A wire network of seven cells at flux 1/3 per square

· 1 2 · ·
· 3 · · ·
· 3 4 5 6
7 7 4 · ·

Equal digits mark the unit squares of one cell, and thin wires follow the cells' outlines. With f = 1/3 flux quanta per square, bound the lowest eigenvalue λ of (−i d/ds − a)², where a is the vector potential along a wire and junctions are Kirchhoff. In a superconductor, λ sets the Little–Parks shift of Tc.

Bounds are rounded outwards (lower ones down, upper ones up). Percentages come from the printed bounds.

From the picture's lower left corner, the junctions are at A(2, 4), B(1, 3), C(2, 3), D(2, 2), E(3, 2), F(4, 2), G(1, 1), H(2, 1), I(3, 1), J(4, 1), K(2, 0). A ring of length P whose flux is δ from an integer costs at least (2πδ/P)². Share out each wire's kinetic energy among rings:

cells enclosed | wires | P | flux | level | share | share×level ≥
2 | AC AC′ | 4 | 1/3 | π²/36 | 1/2 | 0.1370
3 | BC BG CD DH GH | 6 | 2/3 | π²/81 | 1/2 | 0.0609
4 | DE DH EI HK IK | 6 | 2/3 | π²/81 | 1/2 | 0.0609
6 | FJ FJ′ | 4 | 1/3 | π²/36 | 1/2 | 0.1370
7 | GH GK HK | 6 | 2/3 | π²/81 | 1/2 | 0.0609
1, 2 | AB AC′ BC | 6 | 2/3 | π²/81 | 1/2 | 0.0609
5, 6 | EF EI FJ′ IJ | 6 | 2/3 | π²/81 | 1/2 | 0.0609
1, 3, 4, 5, 7 | AB AC BG CD DE EF FJ GK IJ IK | 16 | 8/3 | π²/576 | 1/2 | 0.0085

No wire's shares may exceed 1 in all, and each wire collects share×level from every ring through it. The phase θ is for later.

wire | cells beside it | ℓ | θ = 2πf∫x dy | share used | cost per probability
AB | 1 | 2 | −2π/3 | 1 | 0.0609 + 0.0085 = 0.0694
AC | 1, 2 | 1 | −4π/3 | 1 | 0.1370 + 0.0085 = 0.1455
AC′ | 2 | 3 | −2π | 1 | 0.1370 + 0.0609 = 0.1979
BC | 1, 3 | 1 | 0 | 1 | 0.0609 + 0.0609 = 0.1218
BG | 3 | 2 | −4π/3 | 1 | 0.0609 + 0.0085 = 0.0694
CD | 3 | 1 | −4π/3 | 1 | 0.0609 + 0.0085 = 0.0694
DE | 4 | 1 | 0 | 1 | 0.0609 + 0.0085 = 0.0694
DH | 3, 4 | 1 | −4π/3 | 1 | 0.0609 + 0.0609 = 0.1218
EF | 5 | 1 | 0 | 1 | 0.0609 + 0.0085 = 0.0694
EI | 4, 5 | 1 | −2π | 1 | 0.0609 + 0.0609 = 0.1218
FJ | 5, 6 | 1 | −8π/3 | 1 | 0.1370 + 0.0085 = 0.1455
FJ′ | 6 | 3 | −10π/3 | 1 | 0.1370 + 0.0609 = 0.1979
GH | 3, 7 | 1 | 0 | 1 | 0.0609 + 0.0609 = 0.1218
GK | 7 | 4 | 0 | 1 | 0.0609 + 0.0085 = 0.0694
HK | 4, 7 | 1 | −4π/3 | 1 | 0.0609 + 0.0609 = 0.1218
IJ | 5 | 1 | 0 | 1 | 0.0609 + 0.0085 = 0.0694
IK | 4 | 2 | −2π | 1 | 0.0609 + 0.0085 = 0.0694

The cheapest wire bounds the whole, so λ ≥ 0.0694, set by AB, BG, CD, DE, EF, GK, IJ and IK. From above, London's trial state has constant modulus. If its phase winds (0, 0, 1, 1, 0, 0, 1) times around the cells, its loop currents 2πj obey Kirchhoff's equations, with lengths as resistances and winding − flux as the source:

4j₁ − j₂ − j₃ = −1/3
−j₁ + 4j₂ = −1/3
−j₁ + 6j₃ − j₄ − j₇ = 1 − 2/3
−j₃ + 6j₄ − j₅ − j₇ = 1 − 2/3
−j₄ + 4j₅ − j₆ = −1/3
−j₅ + 4j₆ = −1/3
−j₃ − j₄ + 6j₇ = 1 − 2/3

Thus j ≈ (−0.0943, −0.1069, 0.0631, 0.0631, −0.0943, −0.1069, 0.0766), and Σj×(right side) ≈ 0.2017. Times 4π², over the total length 27, this gives λ ≤ 0.2950. The windings (0, 0, 1, 1, 0, 0, 0) give the next-lowest value, 0.3332.

Solving on each wire gives an exact count. The levels below k² number Σ⌊kℓ/π⌋ plus the negative pivots of the Hermitian matrix with diagonal Σ cot kℓ and off-diagonals −Σexp(iθ)/sin kℓ.

Here every kℓ is below π, so only the pivots count.

k | pivots, A to K | count
0.4557 | 3.02, 3.06, 4.16, 4.88, 5.06, 3.27, 1.89, 2.14, 3.33, 2.16, 0.0021 | 0
0.4558 | 3.02, 3.06, 4.15, 4.88, 5.06, 3.27, 1.89, 2.14, 3.33, 2.16, −0.00027 | 1

The count gives 0.207662 ≤ λ ≤ 0.207754. The rings reach 33% of that upper bound, and London's exceeds it by 42%.

The three methods at this and other fields:

flux f | rings' bound, best shares | λ | London's bound | windings
1/12 | 0.0298 | 0.0519 to 0.0520 | 0.0532 | (0, 0, 0, 0, 0, 0, 0)
1/6 | 0.0767 | 0.145 to 0.146 | 0.192 | (0, 0, 0, 1, 0, 0, 0)
1/4 | 0.130 | 0.231 to 0.232 | 0.257 | (0, 0, 1, 1, 0, 0, 0)
1/3 | 0.0721 | 0.207662 to 0.207754 | 0.295 | (0, 0, 1, 1, 0, 0, 1)
5/12 | 0.0503 | 0.129 to 0.130 | 0.323 | (0, 1, 1, 1, 0, 1, 1)
1/2 | 0.0685 | 0.0961 to 0.0962 | 0.297 | (0, 1, 1, 1, 1, 0, 1)